Jaynes–Cummings–Hubbard model on the ABB chain at filling 2

Each site of the infinite ABB chain (the pattern A, B, B repeats) holds any number of photons a, and one two-level atom with lowering operator σ, so that n = a†a + σ†σ counts excitations. An A site (1/3 of all) has 2 AB bonds, and a B site has 1 AB bond and 1 BB bond.
H = −Σ_AB K_ij − ½ Σ_BB K_ij + Σ u_i, with K_ij = a_i†a_j + h.c. and u = −40σ†σ − 40(a†σ + σ†a), to which B sites add −5n.
Bound e, the lowest energy per site at mean density ⟨n⟩ = 2.

Bounds and percentage ranges are rounded outwards (lower ends down, upper ends up), and the tail's coefficients down. Gaps and other percentages come from the printed numbers.

Anderson's bound writes H as a sum of overlapping cluster Hamiltonians h, each at least its lowest level. A chemical potential handles the density: replacing u by v = u + 18.8n shifts e by 37.6. Each h conserves N = Σ n, so small N can be diagonalized (levels at or near the minimum are rounded down, to certified floors). For the tail of large N, h is bounded by a sum of one-site floors, since ±K_ij ≤ n_i + n_j, and a tangent to the lower polariton, −20 − √(400 + 1600n), gives u ≥ −2205/34 − (160/17)n before the shift on B.
An AB bond, from A to B, has h = −K₁₂ + ½v₁ + (2/3)v₂. For N = 0…6 the lowest levels are 0, −33.958, −56.934, −58.4134, −58.411, −57.61, −56.167, and none is below −54.215 from there to N = 9. For whole n the floor is (314/85)n − 2205/68 ≥ 1.9n − 2205/68 on A and (491/255)n − 735/17 ≥ 1.9n − 735/17 on B, so h ≥ 1.9N − 5145/68, which is at least −56.6618 from N = 10 on.
A BB bond has h = −½K₁₂ + (1/3)(v₁ + v₂). For N = 0…7 the lowest levels are 0, −17.114, −33.958, −35.082, −35.732, −35.8727, −35.65, −35.14. For whole n the floor is (491/510)n − 735/34 ≥ 0.96n − 735/34 on each end, so h ≥ 0.96N − 735/17, which is at least −35.5553 from N = 8 on.
So e ≥ −37.6 + 2/3 × (−58.4134) + 1/3 × (−35.8727) ≥ −88.500.

For the star of bonds around an A site, let h be 0.71u + 13.12n at the centre, plus the mean of 0.54u + 10.28n − 1.3K over its 2 AB neighbours. For N = 0…9 the lowest levels are 0, −32.839, −46.545, −60.229, −61.007, −61.536, −61.6485, −61.485, −61.089, −60.498, and none is below −59.740 from there to N = 34. For whole n the floor is 5.1376n − 46.046 ≥ 0.57n − 46.046 on the centre and (509/850)n − 17.511 ≥ 0.57n − 17.511 on each of 2 tips, so h ≥ 0.57N − 81.068, which is at least −61.118 from N = 35 on.
For the star of bonds around a B site, let h be 0.58u + 10.67n at the centre, plus 0.145u + 2.865n − 0.35K for its AB neighbour, plus 0.15u + 3.04n − 0.25K for its BB neighbour. For N = 0…8 the lowest levels are 0, −29.77, −37.192, −43.72, −44.994, −45.2645, −45.256, −45.024, −44.623, and none is below −44.081 from there to N = 18. For whole n the floor is 1.7111n − 37.615 ≥ 0.615n − 37.615 on the centre, 1.1502n − 9.4037 ≥ 0.615n − 9.4037 on one tip and (267/425)n − 9.728 ≥ 0.615n − 9.728 on one tip, so h ≥ 0.615N − 56.7467, which is at least −45.0617 from N = 19 on.
The stars add up to H with u replaced by u + 18.85n, so e ≥ −37.7 + 1/3 × (−61.6485) + 2/3 × (−45.2645) ≥ −88.426.

Trial states bound e from above. The best Gutzwiller product of one-site states that was found has probabilities P(0), P(1), … ≈ <0.001, 0.679, 0.289, 0.030, 0.002, <0.001, … with |⟨a⟩| = 0.66 and |⟨σ⟩| = 0.25 on A, and <0.001, 0.081, 0.563, 0.309, 0.044, 0.003, <0.001, … with |⟨a⟩| = 1.11 and |⟨σ⟩| = 0.35 on B. From its unrounded amplitudes, on-site energy −86.7858 and hopping −1.3971 give e ≤ −88.182. Products of clusters of 2 sites, holding 1/2 of the AB bonds and 1/2 of the BB bonds, give −88.223. Matrix-product states of bond dimension 2, 4, 8 and 12 give −88.278, −88.294, −88.295 and −88.295.

In the table, a cluster's bonds first have equal weights within a class, each with its share of its ends. Then each u, n and bond gets its own weight. The chemical potential is optimized for every entry. Sectors up to the listed N (lower for a row's smaller clusters) are certified one by one, on symmetric states, which hold the lowest level by Perron–Frobenius. An asterisk means that the tail's floor is reached, so a higher N could do better. Gaps from the reweighted bounds to −88.295 are relative to T = 1.46, the size of the hopping energy in the matrix-product state.
clusters | sites | N ≤ | states in the largest sector | e ≥ (equal) | e ≥ (reweighted) | gap | seconds
bonds | 2, 2 | 18 | 72 | −88.500 | −88.472 | 12% | 0.3
stars | 3, 3 | 33 | 4358 | −88.425 | −88.415 | 8.2% | 6
pairs of adjacent bonds of one class + BB bonds | 3, 2 | 24 | 1177 | −88.451 | −88.423 | 8.8% | 2
4 consecutive sites | 4, 4 | 25 | 41800 | −90.645* | −88.361* | 4.5% | 27

For the 4 consecutive sites, leaving the weights of n, of u or of the bonds unoptimized gives −88.406, −88.398 or −88.367. With all weights free, also making equivalent sites agree on every P(n) up to n = 5 gives −88.351. Thus −88.351 ≤ e ≤ −88.295, and the Gutzwiller bound is too high by 7.7% to 12% of T.

With the hopping scaled by s, using reweighted pairs of adjacent bonds of one class + BB bonds:
s | e ≥ | Gutzwiller e ≤
1/4 | −87.447 (limited by the tail) | −87.376
1/2 | −87.718 | −87.580
3/4 | −88.049 | −87.855
5/4 | −88.827 | −88.549
3/2 | −89.254 | −88.945
2 | −90.154 | −89.795
As e is concave in s, the true hopping energy at s = 1 is at least (−90.154 + 88.295)/1 = −1.859 and at most (−88.295 + 87.718)/0.5 = −1.154.